Consistent marginals for a spin-½ chain with XIZ, XX and Z terms

Each site n ∈ ℤ has a spin ½, with Pauli matrices Xₙ, Yₙ, Zₙ, and

H = Σₙ [−XₙZₙ₊₂ − XₙXₙ₊₁ + 2 Zₙ].

Bound the ground-state energy per site, e, by requiring a cluster's density matrix to look translation invariant.

Gaps and percentages come from the printed, rounded numbers, unless stated otherwise.

On sites 1, 2, 3, sharing each term equally among its copies gives

K = −X₁Z₃ − (1/2) (X₁X₂ + X₂X₃) + (2/3) (Z₁ + Z₂ + Z₃),

whose translates add up to H. The lowest of the 8 levels of K is −2.7379. So e ≥ −2.738 (bounds are verified and rounded outwards). Averaged over translations, the true state has the same reduced density matrix (marginal) on sites 1, 2 and on 2, 3, and minimizing ⟨K⟩ under that condition raises the bound to −2.543. To see what matters, each row below requires one more operator to have the same mean on all its copies in the cluster. Each was picked for its gain and simplicity, from up to 13 tried at that step.

operator | copies' means in the previous optimal density matrix | e ≥ | part of the full gain so far
Zₙ | −0.50, −0.81, −0.96 | −2.559 | 92%
Xₙ | −0.51, −0.33, −0.12 | −2.544 | 99.5%

The multipliers of these conditions add terms that cancel between translates. Rounded, they give the certificate

K′ = −X₁Z₃ − 0.5 X₁X₂ − 0.5 X₂X₃ + Z₁ + 0.25 Z₂ + 0.75 Z₃ − 0.25 X₁ − 0.25 X₂ + 0.5 X₃.

The lowest of the 8 levels of K′ is −2.5487. So e ≥ −2.549. The last row's −2.544 uses the multipliers before rounding, and the full −2.543 uses all the conditions, in separate certificates.

On sites 1…4, equal shares give −2.708, and equal marginals on 1, 2, 3 and on 2, 3, 4 give −2.510.

operator | copies' means in the previous optimal density matrix | e ≥ | part of the full gain so far | lost if only this row is dropped (from unrounded values)
Xₙ | −0.81, −0.84, −0.32, −0.10 | −2.527 | 91% | 2%
XₙXₙ₊₁ | 0.46, 0.37, 0.41 | −2.524 | 93% | 3%
YₙYₙ₊₁ | −0.122, −0.151, −0.128 | −2.516 | 97% | 7%
ZₙZₙ₊₁ | 0.652, 0.638, 0.657 | −2.510 | 100% | 3%

Rounded, the multipliers of these conditions give

K″ = −0.5 X₁Z₃ − 0.5 X₂Z₄ − 0.1 X₁X₂ − 0.75 X₂X₃ − 0.15 X₃X₄ + 0.5 Z₁ + 0.5 Z₂ + 0.5 Z₃ + 0.5 Z₄ − 0.2 X₁ − 0.2 X₂ + 0.2 X₃ + 0.2 X₄ + 0.35 Y₁Y₂ − 0.75 Y₂Y₃ + 0.4 Y₃Y₄ + 0.35 Z₁Z₂ − 0.8 Z₂Z₃ + 0.45 Z₃Z₄.

The lowest of the 16 levels of K″ is −2.5216. So e ≥ −2.522. The last row's −2.510 uses the multipliers before rounding, in a separate certificate.

Matrix-product states of bond dimension χ give e ≤ −2.4827 (χ = 2) and −2.48927 (χ = 4 to 32). The best product state found has −2.44027, so the correlation energy is about 0.04900. The table's three lower bounds impose no condition, equal means for the terms of H, and equal marginals. The gap from the third to −2.48927 is given relative to the correlation energy.

cluster | states | no condition | terms of H | marginals | gap | time
1, 2, 3 | 8 | −2.738 | −2.554 | −2.543 | 110% | 0.4 s
1…4 | 16 | −2.708 | −2.523 | −2.510 | 42% | 0.02 s
1…5 | 32 | −2.641 | −2.508 | −2.4938 | 9.2% | 0.04 s
1…6 | 64 | −2.599 | −2.502 | −2.48967 | 0.82% | 0.2 s
1…7 | 128 | −2.577 | −2.4979 | −2.48945 | 0.37% | 3 s

Hence −2.48945 ≤ e ≤ −2.48927. The lower bound comes from the marginals on sites 1…7, by a separate certificate that is not printed. On sites 1…7, operators outside H close 98% of the gap left at −2.4979.

uncertified mean | optimum on 3 spins | on 7 | trial state
XₙZₙ₊₂ | 0.535 | 0.500 | 0.499
XₙXₙ₊₁ | 0.435 | 0.401 | 0.401
Zₙ | −0.786 | −0.794 | −0.795
Xₙ | −0.563 | −0.581 | −0.581

The optimum has entropy under 0.01 bits on sites 1, 2, 3 but 0.12 on 1, 2, a drop that no translation-invariant state can have. On 1…7 the drop is 0.017 bits.

With coefficient g on O = Zₙ, equal marginals within sites 1…6 and freshly optimized trial states with χ ≤ 16 give:

g | e ≥ | e ≤ | product state | gap | ⟨O⟩ at the optimum | in the trial state
0.5 | −1.4686 | −1.4671 | −1.4338 | 4.5% | −0.540 | −0.540
1 | −1.7654 | −1.7641 | −1.7224 | 3.1% | −0.643 | −0.644
2 | −2.48967 | −2.48927 | −2.44027 | 0.82% | −0.794 | −0.795
3 | −3.332894 | −3.332795 | −3.283829 | 0.20% | −0.884 | −0.884
4 | −4.242885 | −4.242818 | −4.197377 | 0.15% | −0.931 | −0.931